Sharing out the kinetic energy in H₅⁴⁺ as a trigonal bipyramid

Nuclei 1–3 (charge 1) are at height z = 0, 1.8 from the z axis, at azimuths 0°, 120° and 240°; nucleus 4 (charge 1) is at (0,0,1.8); nucleus 5 (charge 1) is at (0,0,−1.8). They are held fixed. An electron in ℝ³, at distances r₁, …, r₅ from them, has H = −½Δ − 1/r₁ − … − 1/r₅ in atomic units. How well do fragments of fewer than 5 nuclei bound its ground energy E from below?

Bounds are rounded outwards (lower ones down, upper ones up). Gaps, and the percentages of them closed, come from the printed bounds.

The point group D₃h makes the sites within {1–3} and {4,5} equivalent. The distances are
site | to 1 | to 2 | to 3 | to 4 | to 5
1 | 0 | 3.12 | 3.12 | 2.55 | 2.55
4 | 2.55 | 2.55 | 2.55 | 0 | 3.6

If H is an average of Hamiltonians with charges on fewer sites, E is at least the average of their ground energies, since H's ground state is a trial state for each of these fragments. If each fragment's weight is shared among its images under D₃h, it's enough to match the total charges 3 on {1–3} and 2 on {4,5}. Single atoms do best with charge 5 each and the weights 3/5 and 2/5, which gives E ≥ −12.5. For more sites, a search with linear programs picks weights, and charges in steps of 0.5. Pairs are certified in spheroidal coordinates, larger fragments by Birman–Schwinger.

With nearest-neighbour pairs:
−½Δ − 3/r₁ − 2/r₄ (sites 2.55 apart) ≥ −5.289, weight 1
Its images average to H, so E ≥ −5.289.

With all pairs:
−½Δ − 2.5/r₁ − 2.5/r₂ (sites 3.12 apart) ≥ −3.946, weight 3/5
−½Δ − 2.5/r₄ − 2.5/r₅ (sites 3.6 apart) ≥ −3.827, weight 2/5
The charges add up: (3/5)(5) = 3 on {1–3}; (2/5)(5) = 2 on {4,5}. So E ≥ −(3/5)(3.946) − (2/5)(3.827) ≥ −3.899.

With triples:
−½Δ − 1.5/r₁ − 1.5/r₂ − 1.5/r₃ (sites 3.12, 3.12, 3.12 apart) ≥ −2.240, weight 4/9
−½Δ − 1.5/r₁ − 1.5/r₄ − 1.5/r₅ (sites 2.55, 2.55, 3.6 apart) ≥ −2.414, weight 2/9
−½Δ − 2/r₁ − 2/r₄ − 2/r₅ ≥ −3.648, weight 1/3
The charges add up: (4/9)(4.5) + (2/9)(1.5) + (1/3)(2) = 3 on {1–3}; (2/9)(3) + (1/3)(4) = 2 on {4,5}. So E ≥ −(4/9)(2.240) − (2/9)(2.414) − (1/3)(3.648) ≥ −2.748.

With quadruples:
−½Δ − 1.5/r₁ − 1.5/r₂ − 1.5/r₃ − 1/r₄ (sites 3.12, 3.12, 2.55, 3.12, 2.55, 2.55 apart) ≥ −2.716, weight 2/7
−½Δ − 1/r₁ − 1/r₂ − 1/r₄ − 1/r₅ (sites 3.12, 2.55, 2.55, 2.55, 2.55, 3.6 apart) ≥ −1.837, weight 3/7
−½Δ − 1.5/r₁ − 1.5/r₂ − 1.5/r₄ − 1.5/r₅ ≥ −3.063, weight 2/7
The charges add up: (2/7)(4.5) + (3/7)(2) + (2/7)(3) = 3 on {1–3}; (2/7)(1) + (3/7)(2) + (2/7)(3) = 2 on {4,5}. So E ≥ −(2/7)(2.716) − (3/7)(1.837) − (2/7)(3.063) ≥ −2.439.

All 5 nuclei together, with 19 Sturmian shells each, give −2.2768 ≤ E ≤ −2.2755 in 1.9 s. Gaps are measured from −2.2755.
fragments | site sets tried | lower | gap/(−E) | previous gap closed | added time
atoms | 2 | −12.5 | 449% | – | –
nearest-neighbour pairs | 1 | −5.289 | 132% | 71% | 0.1 s
all pairs | 3 | −3.899 | 71% | 46% | 80 ms
triples | 3 | −2.748 | 21% | 71% | 6.3 s
quadruples | 2 | −2.439 | 7.2% | 65% | 6.6 s

By weight, the chosen pairs are 3.31 apart, against 2.83 over all 10 pairs. Searching again without one pair and its equivalents takes −3.899 to −5.289 for {1,2} and −4.122 for {4,5}. The pair bound lets each fragment choose its own state, with these uncertified moments:
state | ⟨−½Δ⟩ | ⟨1/r⟩ at 1–3 | ⟨1/r⟩ at 4,5
{1,2}, charges 2.5, 2.5 | 3.03 | 1.40 | –
{4,5}, charges 2.5, 2.5 | 3.08 | – | 1.38
all 5 | 0.47 | 0.543 | 0.561
On average they pay 3.05 of kinetic energy for 6.95 of attraction, where the real state pays 0.47 for 2.7.

The nuclei repel by at least 3.597, so the −3.899 from all pairs, unlike the atoms' bound, puts this geometry above −0.5, the energy of hydrogen and 4 distant bare nuclei.